Barta's bound for the XY model on a polyhedron of 26 triangles and 3 quadrilaterals

For 18 spins 1/2, H = Σ (−SᵢˣSⱼˣ − SᵢʸSⱼʸ) over 45 bonds: the path 1–2–…–18, 1–4, 1–12, 1–18, 2–9, 2–11, 2–12, 3–6, 3–9, 4–6, 4–18, 5–7, 5–17, 5–18, 6–8, 6–9, 7–15, 8–10, 8–14, 8–15, 9–11, 10–14, 11–13, 12–16, 12–18, 13–16, 14–16, 15–17, 16–18. Bound the lowest energy E with total Sᶻ = 0, and the step from E to the lowest energy with Sᶻ = 1.

Bounds are rounded outwards (lower ones down, upper ones up) unless marked “about”, and the stars' minima are rounded down. Errors and the step's range come from the printed bounds.

Every exchange element is −1/2, though the graph has odd loops, so E ≥ min Hψ/ψ for any ψ > 0 on the 48,620 configurations with 9 spins down. If a counts antiparallel bonds, ψ = 1 has Hψ/ψ = −0.5a. As a is at most 31 and averages 45×2×9×9/(18×17) = 405/17, −15.5 ≤ E ≤ −11.911.

Take ψ = tᵃ with t = 1.08. Exchanging an antiparallel bond's spins adds −½t^(the change in a) to the diagonal energy. The worst configuration at each a:
a | configurations | down spins of the worst | Hψ/ψ
31 | 108 | {1,3,5,6,10,11,12,15,16} | −½(4 + 6t⁻¹ + 10t⁻² + 10t⁻³ + t⁻⁴) ≥ −13.402
30 | 480 | {1,3,5,7,9,10,12,14,16} | −½(t + 3 + 9t⁻¹ + 11t⁻² + 6t⁻³) ≥ −13.304
29 | 1308 | {2,4,5,6,8,11,12,14,16} | −½(t + 7 + 13t⁻¹ + 5t⁻² + 2t⁻³ + t⁻⁴) ≥ −13.364
28 | 2568 | {2,4,5,6,8,11,12,14,15} | −½(6t + 6 + 10t⁻¹ + 4t⁻² + 2t⁻³) ≥ −13.379
27 | 4388 | {1,2,5,6,8,9,13,14,17} | −½(6t + 15 + 6t⁻¹) ≥ −13.518
26 | 6096 | {2,3,4,5,7,11,12,14,15} | −½(t³ + 2t² + 9t + 4 + 7t⁻¹ + 2t⁻² + t⁻³) ≥ −13.152
25 | 6708 | {1…5,10,13,14,15} | −½(4t³ + 4t² + 2t + 5 + 10t⁻¹) ≥ −13.062
24 | 6224 | {1,2,4,5,7,10,11,14,15} | −½(2t³ + 4t² + 14t + 2 + 2t⁻¹) ≥ −13.079
23 | 5688 | {1,2,5,6,7,8,12,13,14} | −½(2t³ + 8t² + 10t + 3) ≥ −12.826
22 | 5028 | {1,4,5,6,7,10,11,13,14} | −½(t⁵ + t⁴ + 5t³ + 6t² + 3t + 5 + t⁻¹) ≥ −12.647
21 | 3672 | {1,2,3,7,8,12,14,15,16} | −½(2t⁵ + t⁴ + 4t³ + 8t² + 2t + 4) ≥ −12.415
20 | 2412 | {3…7,10,11,13,14} | −½(4t⁵ + 2t⁴ + 4t³ + 4t² + 4 + 2t⁻¹) ≥ −12.078
19 | 1620 | {2,5…9,11,12,13} | −½(2t⁵ + 3t⁴ + 7t³ + 5t² + t + 1) ≥ −11.876
18 | 912 | {1,2,4,5,6,7,11,12,13} | −½(t⁶ + 4t⁵ + 3t⁴ + 2t³ + 3t² + 4t + 1) ≥ −11.443
17 | 708 | {2,3,5,6,7,9,11,12,13} | −½(4t⁵ + 6t⁴ + 4t³ + 2t² + 1) ≥ −11.206
16 | 384 | {1,2,6…12} | −½(t⁶ + 4t⁵ + 3t⁴ + 6t³ + t² + 1) ≥ −10.636
15 | 148 | {1,2,3,4,6,8,9,10,14} | −½(6t⁵ + 5t⁴ + 2t³ + 2t²) ≥ −10.236
14 | 96 | {2…7,9,10,11} | −½(8t⁵ + 2t⁴ + 2t³ + 2) ≥ −9.498
13 | 72 | {2,3,5…11} | −½(10t⁵ + 2t³ + 1) ≥ −9.107
So E ≥ −13.518. Raising t worsens the row a = 27, and lowering it a = 31. Numerically, those values of a hold 16% and 0.94% of the true state's weight.

For comparison, a star of d bonds with Sᶻ = m has its lowest level at −Δ/4 − ½√((d+1)²/4 + (Δ² − 1)m²) if |m| ≤ (d − 1)/2, where Δ = 0 is the zz coupling. Its polarized states, at Δd/4, lie higher. H is half the sum of the stars of 4, 5 and 6 bonds around every site, with the minima −½√(2.5² − 1×0.5²), −6/4 and −½√(3.5² − 1×0.5²), so E ≥ ½(−6×1.225 − 6×1.5 − 6×1.733) = −13.374.

The eigenvector certifies −12.46426 ≤ E ≤ −12.46425. Barta's and Rayleigh's bounds, each optimized, with parameters counted after symmetry and errors relative to that upper end:
  tᵃ (1 parameter, 0.2 s): −13.516 (8.4%) and −12.416 (0.39%)
  a factor per bond (5 parameters, 0.3 s): −13.216 (6.0%) and −12.420 (0.36%)
  + pairs at distance 2 (14 parameters, 0.6 s): −12.724 (2.1%) and −12.4620 (0.018%)
  + all pairs (17 parameters, 0.6 s): −12.614 (1.2%) and −12.46347 (0.0063%)
Rayleigh's best t is about 1.130, and at its unrounded value Barta's bound is about −13.8.

With 8 spins down, such functions give [−12.482, −12.30805]. So by them alone the step lies between −12.482 + 12.46347 = −0.01853 and −12.30805 + 12.614 = 0.30595, which doesn't even show its sign. That sector's eigenvector certifies [−12.30886, −12.30885], and the two eigenvectors narrow the difference to [0.15539, 0.15541].